Energy bounds for the spin-3/2 Heisenberg chain with copper-mean bonds

An infinite chain has spins Sₙ of length 3/2 (ħ = 1). A bond of type A adds 0.5 Sₙ·Sₙ₊₁ to H, and one of type B adds Sₙ·Sₙ₊₁. The letters are those of the infinite word that A → ABB, B → A generates. Bound the ground-state energy per site, e.

Bounds are rounded outwards (lower ones down, upper ones up). Gaps come from the printed bounds.

The word begins ABBAAABBABBABBAAABBAAABB. The letter counts transform by [[1, 1], [2, 0]], with leading eigenvalue 2, so A and B have frequencies 1/2 and 1/2. Counting longer words in the substituted ones gives theirs likewise. Share each term equally among the windows of three spins that hold it. H is the sum of the windows' operators, so e is at least the mean of their lowest levels.

bonds | frequency | operator | lowest level
AA | 1/4 | 0.25 S₁·S₂ + 0.25 S₂·S₃ | −1.5
AB | 1/4 | 0.25 S₁·S₂ + 0.5 S₂·S₃ | −2.2953
BA | 1/4 | 0.5 S₁·S₂ + 0.25 S₂·S₃ | −2.2953
BB | 1/4 | 0.5 S₁·S₂ + 0.5 S₂·S₃ | −3

So e ≥ −2.2727.

On four spins equal shares give −2.3089. Shares may depend on the word, if they still add up along the chain. These optimized and rounded ones do better:

bonds | frequency | operator | lowest level
AAA | 1/8 | 0.25 S₁·S₂ + 0.25 S₂·S₃ | −1.5
AAB | 1/8 | 0.25 S₁·S₂ + 0.5 S₂·S₃ + 0.25 S₃·S₄ | −3
ABB | 1/4 | 0.5 S₂·S₃ + 0.5 S₃·S₄ | −3
BAA | 1/8 | 0.25 S₁·S₂ + 0.25 S₂·S₃ | −1.5
BAB | 1/8 | 0.25 S₁·S₂ + 0.5 S₂·S₃ + 0.25 S₃·S₄ | −3
BBA | 1/4 | 0.25 S₁·S₂ + 0.25 S₂·S₃ | −1.5

So e ≥ −2.2500.

From above, cut the chain into blocks in symmetrized ground states, so that cut bonds average to zero. For example, open blocks have ground energies −1.875 for A, −3.750 for B, −4.591 for AAA, −6.286 for AAB, −7.553 for ABB and −8.037 for BAB. Optimized cuts give e ≤ −1.406 for blocks of up to 2 spins, −1.849 for 4, −1.943 for 6 and −1.995 for 8. With up to six, the main blocks are BBABB (38% of the spins), ABBAA (19%) and AABBA (14%). After 10 substitutions A and B become blocks of 1365 and 683 spins that tile the chain with the frequencies of A and B. On them, matrix-product states of bond dimension 16 have energies of at most −2912.41 and −1456.54, so the mean energy over the mean length gives e ≤ −2.133.

In the optimized lower bounds below, each window may pass to the next any operator on their common spins, which can beat the shares printed above. A gap is the distance to −2.133, as a fraction of |e| ≈ 2.133.

spins | words | equal shares | gap | optimized | gap | time
3 | 4 | −2.2727 | 6.5% | −2.2727 | 6.5% | 0.2 s
4 | 6 | −2.3089 | 8.2% | −2.2500 | 5.5% | 0.5 s
5 | 7 | −2.216 | 3.9% | −2.181 | 2.3% | 2 s

Hence −2.181 ≤ e ≤ −2.133. The lower bound comes from the optimized windows of five spins in this table, by a separate certificate that is not printed.